# Aronszajn's intermediate Hamiltonians, which keep a few squares of a positive perturbation: 3 electrons in 4 orbitals of HBe···H···SiH₃ with H1 1.29 Å from Be and 2.75 Å from Si

The reacting complex HBe···H···SiH₃, with H1 1.29 Å from Be and 2.75 Å from Si, in a straight line. We keep 3 electrons in 4 localized ROHF/6-31G* orbitals of the doublet, and freeze the other 20. Filled in the mean field: 1 = σ(H1–Be). Half filled: 2 = sp(Si). Empty: 3 = p(Be), 4 = σ*(H1–Be). The exchange integrals (pq|pq) listed below are rounded up, to keep the repulsion positive.

H = Σ h_pq E_pq + ½ Σ (pq|rs) (E_pq E_rs − δ_qr E_ps), where E_pq = a†_p↑ a_q↑ + a†_p↓ a_q↓. It is defined by these rounded integrals, in units of 5 millihartree, with h_pq = h_qp and (pq|rs) = (qp|rs) = (rs|pq). Any others are zero.
h11 = −256, h22 = −152, h33 = −131, h44 = −99, h12 = 3, h14 = −29, h24 = −3
(11|11) = 114, (11|22) = 46, (11|33) = 65, (11|44) = 106, (22|22) = 82, (22|33) = 30, (22|44) = 42, (33|33) = 73, (33|44) = 65, (44|44) = 107
(12|12) = 3, (13|13) = 6, (14|14) = 26, (23|23) = 1, (24|24) = 1, (34|34) = 6
(11|12) = −9, (11|14) = 22, (11|24) = 1, (22|12) = 6, (22|14) = 7, (22|24) = −3, (33|12) = −6, (33|14) = −6, (33|24) = 4, (44|12) = −8, (44|14) = 24, (44|24) = 1
(12|24) = −1, (13|23) = −1, (13|34) = −5, (14|24) = −3, (23|34) = 1

Proved bounds are rounded outwards, and the gaps between them come from the printed numbers. Means, estimates and other approximate numbers below are rounded one at a time, so a list of them can miss its exact total in the last digit, and one that shows as zero may just be small.

Let E be the lowest energy of 3 electrons in a doublet. The plan is to write H = B + V, where B's spectrum is known and V is positive, and then to keep just enough of V. We use the whole space to decide what to keep. But the proof needs V's action on only a few states, so it also works when there are infinitely many, provided that B has only finitely many levels, and no continuum, below E. Write n1 = E_11, T12 = E_12 + E_21 and so on.

## A trial state

H is small enough to diagonalize numerically, so we use the ground state and its energy to choose a short trial state, allowing up to nine configurations and 30 determinants in all. For an upper bound, mix these configurations, where |2↑00⟩ means a†_1↑ a†_1↓ a†_2↑ acting on the vacuum, and so on:
φ1 = |2↑00⟩
φ2 = |0↑02⟩
φ3 = |0↑20⟩
φ4 = |↑002⟩
The determinant |2↑00⟩ has the energy −2·256 − 152 + 114 + 2·46 − 3 = −461. By the Slater–Condon rules, the lower triangle of ⟨φi|H + 461|φj⟩ is
φ1: 0
φ2: 26, 301
φ3: 6, 6, 179
φ4: 3, −10, 0, 300
Take ψ = 100 φ1 − 9 φ2 − 3 φ3 − φ4. Then ⟨ψ|H + 461|ψ⟩ = −24564 and ⟨ψ|ψ⟩ = 10091, so E ≤ −461 − 24564/10091 ≤ −463.43.

## Choosing the solvable part

Taking V to be the whole repulsion would leave a lowest energy of about −675, which is far too low. So put only the repulsion of the density's fluctuation into V. That is ½ Σ (pq|rs) δE_pq δE_rs, with each δE measured from its mean in φ1, and an exact Cholesky factorization shows that it is a sum of squares. What it leaves of H is
−361 − 56.5 n1 − 21.5 n2 − 14 n3 + 85 n4 − 5.5 T12 + 2 T14 − 3.5 T24
Squaring a_p ± a_q and its adjoint bounds each ±T_pq by n_p + n_q, by 4 − n_p − n_q, and so by 2. Use the first if φ1 has fewer than two electrons in p and q, the second if it has more, and otherwise 2. Putting those squares into V too leaves
B = −387 − 51 n1 − 19.5 n2 − 14 n3 + 81.5 n4

From here on, measure energies from −461, so that the upper bound from ψ is −2.43. With the occupations written in a row, the lowest of B's 20 doublet levels are
−47.5 for 2100, −42 for 2010, −16 for 1200, −10.5 for 1110 (two states), −5 for 1020, 21 for 0210, 26.5 for 0120, 53.5 for 2001
Each square that we keep will have rank one, so adding it to B can lift only one level past a given energy. So a tight bound needs a square for each level of B below E. If no level lies between E and the energy of ψ, that is six squares.

## Keeping one square

Since V = H − B is positive, the Cauchy–Schwarz inequality gives V ≥ V|ψ⟩⟨ψ|V/⟨ψ|V|ψ⟩. More generally, for several states u,
V ≥ Σ V|u_j⟩ (S⁻¹)_jk ⟨u_k|V, with S_jk = ⟨u_j|V|u_k⟩,
because the difference is (1 − R)† V (1 − R), for R = Σ |u_j⟩ (S⁻¹)_jk ⟨u_k|V. Call B plus the right-hand side H′. It acts on each u just as H does, so it is best to start with a good trial state.
For the normalized ψ, V has a mean of about 42.8, and Vψ has a length of about 48.5, with 85% of its weight on 2100 and 14% on 0102, leaving out any smaller parts.

The lowest levels of H′ are now about −42.00, −16.00 and −10.50. In its lowest state, the part of V that has been left out has a mean of about 98.00.

## The second square

Let w be the lowest state of H′, normalized, and V′ the part of V that is left out. Adding a state χ to the u raises the energy of w by ⟨χ|V′|w⟩²/⟨χ|V′|χ⟩, but the lowest level can't rise past the present second one. For each new square, we evaluate that formula for every configuration of up to six determinants that the u don't already span. The leading candidates are those in the top three, either by that formula or by their weight in w. Here are the leading candidates out of 20 configurations, with computed values.

|2↑00⟩: weight 0.000 in w, raises its energy by 0.00, new lowest level −42.00
|20↑0⟩: weight 1.000 in w, raises its energy by 98.00, new lowest level −16.00
|200↑⟩: weight 0.000 in w, raises its energy by 0.00, new lowest level −42.00
|↑↓↑0⟩ − |↓↑↑0⟩: weight 0.000 in w, raises its energy by 3.62, new lowest level −40.96
|00↑2⟩: weight 0.000 in w, raises its energy by 4.83, new lowest level −38.88

Take χ1 = |20↑0⟩. For the normalized χ1, V has a mean of about 98.0, and Vχ1 has a length of about 104.0, with 89% of its weight on 2010, 6.3% on 0012, 2.5% on 1110 and 2.4% on 1011, leaving out any smaller parts.

The lowest levels of H′ are now about −16.00, −11.74 and −10.50. In its lowest state, the part of V that has been left out has a mean of about 87.95.

## The third square

|2↑00⟩: weight 0.001 in w, raises its energy by 0.14, new lowest level −15.94
|↑200⟩: weight 0.999 in w, raises its energy by 87.95, new lowest level −11.74
2|↑↑0↓⟩ − |↑↓0↑⟩ − |↓↑0↑⟩: weight 0.000 in w, raises its energy by 0.51, new lowest level −15.72
|↑020⟩: weight 0.000 in w, raises its energy by 0.00, new lowest level −16.00
|020↑⟩: weight 0.000 in w, raises its energy by 1.84, new lowest level −14.99

Take χ2 = |↑200⟩. For the normalized χ2, V has a mean of about 88.0, and Vχ2 has a length of about 89.5, with 97% of its weight on 1200 and 2.4% on 0201, leaving out any smaller parts.

The lowest levels of H′ are now about −11.74, −10.50 and −5.44. In its lowest state, the part of V that has been left out has a mean of about 65.56.

## The fourth square

|↑↓↑0⟩ − |↓↑↑0⟩: weight 0.937 in w, raises its energy by 65.13, new lowest level −10.53
2|↑↑↓0⟩ − |↑↓↑0⟩ − |↓↑↑0⟩: weight 0.005 in w, raises its energy by 0.01, new lowest level −11.74
2|↑0↑↓⟩ − |↑0↓↑⟩ − |↓0↑↑⟩: weight 0.000 in w, raises its energy by 0.00, new lowest level −11.74
|0↑↓↑⟩ − |0↓↑↑⟩: weight 0.000 in w, raises its energy by 1.31, new lowest level −11.56
2|0↑↑↓⟩ − |0↑↓↑⟩ − |0↓↑↑⟩: weight 0.000 in w, raises its energy by 5.53, new lowest level −11.11

Take χ3 = |↑↓↑0⟩ − |↓↑↑0⟩. For the normalized χ3, V has a mean of about 73.0, and Vχ3 has a length of about 79.9, with 84% of its weight on 1110, 11% on 0111 and 4.1% on 2010, leaving out any smaller parts.

The lowest levels of H′ are now about −10.53, −5.44 and −2.01. In its lowest state, the part of V that has been left out has a mean of about 73.27.

## The fifth square

2|↑↑↓0⟩ − |↑↓↑0⟩ − |↓↑↑0⟩: weight 0.994 in w, raises its energy by 73.27, new lowest level −5.44
2|↑0↑↓⟩ − |↑0↓↑⟩ − |↓0↑↑⟩: weight 0.000 in w, raises its energy by 0.03, new lowest level −10.51
|02↑0⟩: weight 0.000 in w, raises its energy by 0.01, new lowest level −10.52
|0↑↓↑⟩ − |0↓↑↑⟩: weight 0.000 in w, raises its energy by 6.34, new lowest level −6.85
2|0↑↑↓⟩ − |0↑↓↑⟩ − |0↓↑↑⟩: weight 0.000 in w, raises its energy by 3.24, new lowest level −8.60

Take χ4 = 2|↑↑↓0⟩ − |↑↓↑0⟩ − |↓↑↑0⟩. For the normalized χ4, V has a mean of about 74.0, and Vχ4 has a length of about 80.0, with 86% of its weight on 1110 and 14% on 0111, leaving out any smaller parts.

The lowest levels of H′ are now about −5.44, −2.01 and 19.87. In its lowest state, the part of V that has been left out has a mean of about 125.02.

## The sixth square

|2↑00⟩: weight 0.137 in w, raises its energy by 0.08, new lowest level −5.41
|↑020⟩: weight 0.862 in w, raises its energy by 125.01, new lowest level −2.50
|0↑20⟩: weight 0.000 in w, raises its energy by 0.39, new lowest level −5.37
|0↑02⟩: weight 0.001 in w, raises its energy by 0.01, new lowest level −5.43
|002↑⟩: weight 0.000 in w, raises its energy by 6.61, new lowest level −3.31

Take χ5 = |↑020⟩. For the normalized χ5, V has a mean of about 145.0, and Vχ5 has a length of about 149.8, with 94% of its weight on 1020 and 5.8% on 0021, leaving out any smaller parts.

The lowest levels of H′ are now about −2.50, 19.87 and 26.41. In its lowest state, the part of V that has been left out has a mean of about 0.04.
The lowest level is now within about 12% of the upper bound, which is our rule for stopping.

## Proving the bound

Completing squares in two different orders shows that the number of levels of H′ below L is the number of levels of B below L, less the number of negative eigenvalues of the Weinstein–Aronszajn matrix
W_jk = S_jk + ⟨u_j|V (B − L)⁻¹ V|u_k⟩.
Take L = −2.5, which has six levels of B below it. With the states as written, and not normalized, the lower triangle of W is about
ψ: −5789
χ1: 0, −172
χ2: 150, 0, −484
χ3: 0, 243, 0, −1190
χ4: 0, −10.3, 0, −253, −3634
χ5: −6843, 0, −63.8, 0, 0, −8252
Gaussian elimination in exact arithmetic, on the unrounded matrix, gives pivots of about −5789, −172, −480, −848, −3549 and −42, of which six are negative. So H′ has no level below L, and E ≥ −461 − 2.5 = −463.5.

## Result

So −463.50 ≤ E ≤ −463.43 is proved for this Hamiltonian. The window is 0.07 wide (about 0.35 millihartree), against the 2.43 by which the upper bound lies below the mean-field determinant. Diagonalizing in floating point gives E ≈ −463.48, which isn't part of the proof.

# The same method for 3 electrons in 4 orbitals of HBe···H···SiH₃ with H1 1.51 Å from Be and 1.69 Å from Si

The reacting complex HBe···H···SiH₃, with H1 1.51 Å from Be and 1.69 Å from Si, in a straight line. We keep 3 electrons in 4 localized ROHF/6-31G* orbitals of the doublet, and freeze the other 20. Filled in the mean field: 1 = σ(Be–H1–Si). Half filled: 2 = sp(Be) − sp(Si). Empty: 3 = p(Be), 4 = σ*(Be–H1–Si). The exchange integrals (pq|pq) listed below are rounded up, to keep the repulsion positive.

H = Σ h_pq E_pq + ½ Σ (pq|rs) (E_pq E_rs − δ_qr E_ps), where E_pq = a†_p↑ a_q↑ + a†_p↓ a_q↓. It is defined by these rounded integrals, in units of 5 millihartree, with h_pq = h_qp and (pq|rs) = (qp|rs) = (rs|pq). Any others are zero.
h11 = −286, h22 = −173, h33 = −135, h44 = −128, h12 = −1, h14 = 37, h24 = −1
(11|11) = 106, (11|22) = 73, (11|33) = 55, (11|44) = 98, (22|22) = 65, (22|33) = 52, (22|44) = 67, (33|33) = 73, (33|44) = 55, (44|44) = 99
(12|12) = 15, (13|13) = 3, (14|14) = 23, (23|23) = 6, (24|24) = 11, (34|34) = 4
(11|12) = 1, (11|14) = −27, (22|14) = −5, (33|12) = 13, (33|24) = 13, (44|12) = 3, (44|14) = −29, (44|24) = 1
(12|14) = −1, (12|24) = 10, (13|23) = 4, (13|34) = 3, (14|24) = 1, (23|34) = 4

Let E be the lowest energy of 3 electrons in a doublet.

## A trial state

H is small enough to diagonalize numerically, so we use the ground state and its energy to choose a short trial state, allowing up to nine configurations and 30 determinants in all. For an upper bound, mix these configurations, where |2↑00⟩ means a†_1↑ a†_1↓ a†_2↑ acting on the vacuum, and so on:
φ1 = |2↑00⟩
φ2 = |0↑02⟩
φ3 = |↑↑0↓⟩ − 2|↑↓0↑⟩ + |↓↑0↑⟩
φ4 = |↑020⟩
The determinant |2↑00⟩ has the energy −2·286 − 173 + 106 + 2·73 − 15 = −508. By the Slater–Condon rules, the lower triangle of ⟨φi|H + 508|φj⟩ is
φ1: 0
φ2: 23, 301
φ3: −30, 30, 894
φ4: −4, 0, 12, 132
Take ψ = 200 φ1 − 16 φ2 + 7 φ3 + 5 φ4. Then ⟨ψ|H + 508|ψ⟩ = −120918 and ⟨ψ|ψ⟩ = 40575, so E ≤ −508 − 120918/40575 ≤ −510.98.

## Choosing the solvable part

Taking V to be the whole repulsion would leave a lowest energy of about −762, which is far too low. So put only the repulsion of the density's fluctuation into V. That is ½ Σ (pq|rs) δE_pq δE_rs, with each δE measured from its mean in φ1, and an exact Cholesky factorization shows that it is a sum of squares. What it leaves of H is
−390.5 − 74.5 n1 − 10.5 n2 − 16 n3 + 66.5 n4 − 2 T12 − 0.5 T14 − 3 T24
Squaring a_p ± a_q and its adjoint bounds each ±T_pq by n_p + n_q, by 4 − n_p − n_q, and so by 2. Use the first if φ1 has fewer than two electrons in p and q, the second if it has more, and otherwise 2. Putting those squares into V too leaves
B = −399.5 − 72.5 n1 − 11.5 n2 − 16 n3 + 63.5 n4

From here on, measure energies from −508, so that the upper bound from ψ is −2.98. With the occupations written in a row, the lowest of B's 20 doublet levels are
−52.5 for 2010, −48 for 2100, 4 for 1020, 8.5 for 1110 (two states), 13 for 1200
Each square that we keep will have rank one, so adding it to B can lift only one level past a given energy. So a tight bound needs a square for each level of B below E. If no level lies between E and the energy of ψ, that is two squares.

## Keeping one square

For the normalized ψ, V has a mean of about 42.3, and Vψ has a length of about 48.9, with 84% of its weight on 2100, 13% on 0102 and 2.6% on 1101, leaving out any smaller parts.

The lowest levels of H′ are now about −52.50, −3.16 and 4.02. In its lowest state, the part of V that has been left out has a mean of about 66.50.

## The second square

Here are the leading candidates out of 20 configurations, with computed values.

|2↑00⟩: weight 0.000 in w, raises its energy by 0.00, new lowest level −52.50
|20↑0⟩: weight 1.000 in w, raises its energy by 66.50, new lowest level −5.08
|200↑⟩: weight 0.000 in w, raises its energy by 0.00, new lowest level −52.50
|↑↓↑0⟩ − |↓↑↑0⟩: weight 0.000 in w, raises its energy by 2.52, new lowest level −51.57
|00↑2⟩: weight 0.000 in w, raises its energy by 5.16, new lowest level −48.85

Take χ1 = |20↑0⟩. For the normalized χ1, V has a mean of about 66.5, and Vχ1 has a length of about 74.8, with 79% of its weight on 2010, 9.4% on 0012, 4.7% on 1110 and 4.0% on 0210, leaving out any smaller parts.

The lowest levels of H′ are now about −5.08, −3.16 and 4.02. In its lowest state, the part of V that has been left out has a mean of about 41.84.

## The third square

|↑↓↑0⟩ − |↓↑↑0⟩: weight 0.377 in w, raises its energy by 36.71, new lowest level −3.16
2|↑↑↓0⟩ − |↑↓↑0⟩ − |↓↑↑0⟩: weight 0.037 in w, raises its energy by 3.06, new lowest level −4.60
|02↑0⟩: weight 0.012 in w, raises its energy by 3.10, new lowest level −3.88
2|0↑↑↓⟩ − |0↑↓↑⟩ − |0↓↑↑⟩: weight 0.000 in w, raises its energy by 4.91, new lowest level −3.16

Take χ2 = |↑↓↑0⟩ − |↓↑↑0⟩. For the normalized χ2, V has a mean of about 96.0, and Vχ2 has a length of about 106.8, with 81% of its weight on 1110, 14% on 0111, 2.1% on 2010 and 1.8% on 0210, leaving out any smaller parts.

The lowest levels of H′ are now about −3.16, 2.74 and 4.02. In its lowest state, the part of V that has been left out has a mean of about 0.45.
The lowest level is now within about 12% of the upper bound, which is our rule for stopping.

## Proving the bound

Take L = −3.17, which has two levels of B below it. With the states as written, and not normalized, the lower triangle of W is about
ψ: −226
χ1: 0, 6.96
χ2: 0, 181, 1793
Gaussian elimination in exact arithmetic, on the unrounded matrix, gives pivots of about −226, 7.0 and −2898, of which two are negative. So H′ has no level below L, and E ≥ −508 − 3.17 = −511.17.

## Result

So −511.17 ≤ E ≤ −510.98 is proved for this Hamiltonian. The window is 0.19 wide (about 0.95 millihartree), against the 2.98 by which the upper bound lies below the mean-field determinant. Diagonalizing in floating point gives E ≈ −511.04, which isn't part of the proof.

# The same method for 3 electrons in 4 orbitals of HBe···H···SiH₃ with H1 2.57 Å from Be and 1.47 Å from Si

The reacting complex HBe···H···SiH₃, with H1 2.57 Å from Be and 1.47 Å from Si, in a straight line. We keep 3 electrons in 4 localized ROHF/6-31G* orbitals of the doublet, and freeze the other 20. Filled in the mean field: 1 = σ(H1–Si). Half filled: 2 = sp(Be). Empty: 3 = p(Be), 4 = σ*(H1–Si). The exchange integrals (pq|pq) listed below are rounded up, to keep the repulsion positive.

H = Σ h_pq E_pq + ½ Σ (pq|rs) (E_pq E_rs − δ_qr E_ps), where E_pq = a†_p↑ a_q↑ + a†_p↓ a_q↓. It is defined by these rounded integrals, in units of 10 millihartree, with h_pq = h_qp and (pq|rs) = (qp|rs) = (rs|pq). Any others are zero.
h11 = −137, h22 = −76, h33 = −54, h44 = −64, h12 = 1, h14 = −14, h24 = −3
(11|11) = 58, (11|22) = 24, (11|33) = 18, (11|44) = 49, (22|22) = 41, (22|33) = 34, (22|44) = 21, (33|33) = 37, (33|44) = 16, (44|44) = 47
(12|12) = 2, (14|14) = 12, (23|23) = 5, (24|24) = 1, (34|34) = 1
(11|12) = −4, (11|14) = 10, (11|24) = 2, (22|12) = 3, (22|14) = 4, (22|24) = −3, (33|12) = 2, (33|14) = 2, (33|24) = −3, (44|12) = −3, (44|14) = 8, (44|24) = 2
(12|14) = 1, (12|24) = −1, (14|24) = −1, (23|34) = −1

Let E be the lowest energy of 3 electrons in a doublet.

## A trial state

H is small enough to diagonalize numerically, so we use the ground state and its energy to choose a short trial state, allowing up to nine configurations and 30 determinants in all. For an upper bound, mix these configurations, where |2↑00⟩ means a†_1↑ a†_1↓ a†_2↑ acting on the vacuum, and so on:
φ1 = |2↑00⟩
φ2 = |0↑02⟩
φ3 = |↑↓0↑⟩ − |↓↑0↑⟩
φ4 = |↑002⟩
The determinant |2↑00⟩ has the energy −2·137 − 76 + 58 + 2·24 − 2 = −246. By the Slater–Condon rules, the lower triangle of ⟨φi|H + 246|φj⟩ is
φ1: 0
φ2: 12, 130
φ3: −2, 3, 117
φ4: 1, −4, −2, 114
Take ψ = 100 φ1 − 9 φ2 + 2 φ3 − φ4. Then ⟨ψ|H + 246|ψ⟩ = −11660 and ⟨ψ|ψ⟩ = 10090, so E ≤ −246 − 11660/10090 ≤ −247.15.

## Choosing the solvable part

Taking V to be the whole repulsion would leave a lowest energy of about −356, which is far too low. So put only the repulsion of the density's fluctuation into V. That is ½ Σ (pq|rs) δE_pq δE_rs, with each δE measured from its mean in φ1, and an exact Cholesky factorization shows that it is a sum of squares. What it leaves of H is
−184.5 − 33 n1 − 11.5 n2 − 5.5 n3 + 24.5 n4 − 3 T12 + 1.5 T14 − 1.5 T24
Squaring a_p ± a_q and its adjoint bounds each ±T_pq by n_p + n_q, by 4 − n_p − n_q, and so by 2. Use the first if φ1 has fewer than two electrons in p and q, the second if it has more, and otherwise 2. Putting those squares into V too leaves
B = −199.5 − 30 n1 − 10 n2 − 5.5 n3 + 23 n4

From here on, measure energies from −246, so that the upper bound from ψ is −1.15. With the occupations written in a row, the lowest of B's 20 doublet levels are
−23.5 for 2100, −19 for 2010, −3.5 for 1200, 1 for 1110 (two states), 5.5 for 1020, 9.5 for 2001
Each square that we keep will have rank one, so adding it to B can lift only one level past a given energy. So a tight bound needs a square for each level of B below E. If no level lies between E and the energy of ψ, that is three squares.

## Keeping one square

For the normalized ψ, V has a mean of about 21.4, and Vψ has a length of about 23.7, with 89% of its weight on 2100 and 11% on 0102, leaving out any smaller parts.

The lowest levels of H′ are now about −19.00, −3.50 and −1.19. In its lowest state, the part of V that has been left out has a mean of about 31.00.

## The second square

Here are the leading candidates out of 20 configurations, with computed values.

|2↑00⟩: weight 0.000 in w, raises its energy by 0.00, new lowest level −19.00
|20↑0⟩: weight 1.000 in w, raises its energy by 31.00, new lowest level −3.50
|200↑⟩: weight 0.000 in w, raises its energy by 0.00, new lowest level −19.00
2|↑0↑↓⟩ − |↑0↓↑⟩ − |↓0↑↑⟩: weight 0.000 in w, raises its energy by 0.13, new lowest level −18.93
|00↑2⟩: weight 0.000 in w, raises its energy by 2.62, new lowest level −17.31

Take χ1 = |20↑0⟩. For the normalized χ1, V has a mean of about 31.0, and Vχ1 has a length of about 33.5, with 86% of its weight on 2010 and 13% on 0012, leaving out any smaller parts.

The lowest levels of H′ are now about −3.50, −1.19 and 0.87. In its lowest state, the part of V that has been left out has a mean of about 47.50.

## The third square

|2↑00⟩: weight 0.000 in w, raises its energy by 0.00, new lowest level −3.50
|↑200⟩: weight 1.000 in w, raises its energy by 47.50, new lowest level −1.19
|↑↓0↑⟩ − |↓↑0↑⟩: weight 0.000 in w, raises its energy by 0.62, new lowest level −3.21
2|↑↑0↓⟩ − |↑↓0↑⟩ − |↓↑0↑⟩: weight 0.000 in w, raises its energy by 0.63, new lowest level −3.22
|0↑02⟩: weight 0.000 in w, raises its energy by 0.02, new lowest level −3.49

Take χ2 = |↑200⟩. For the normalized χ2, V has a mean of about 47.5, and Vχ2 has a length of about 48.5, with 96% of its weight on 1200 and 1.8% on 1101, leaving out any smaller parts.

The lowest levels of H′ are now about −1.19, 0.87 and 1.00. In its lowest state, the part of V that has been left out has a mean of about 0.05.
The lowest level is now within about 12% of the upper bound, which is our rule for stopping.

## Proving the bound

Take L = −1.2, which has three levels of B below it. With the states as written, and not normalized, the lower triangle of W is about
ψ: −75.4
χ1: 0, −20.0
χ2: −29.1, 0, −928
Gaussian elimination in exact arithmetic, on the unrounded matrix, gives pivots of about −75, −20 and −917, of which three are negative. So H′ has no level below L, and E ≥ −246 − 1.2 = −247.2.

## Result

So −247.20 ≤ E ≤ −247.15 is proved for this Hamiltonian. The window is 0.05 wide (about 0.50 millihartree), against the 1.15 by which the upper bound lies below the mean-field determinant. Diagonalizing in floating point gives E ≈ −247.17, which isn't part of the proof.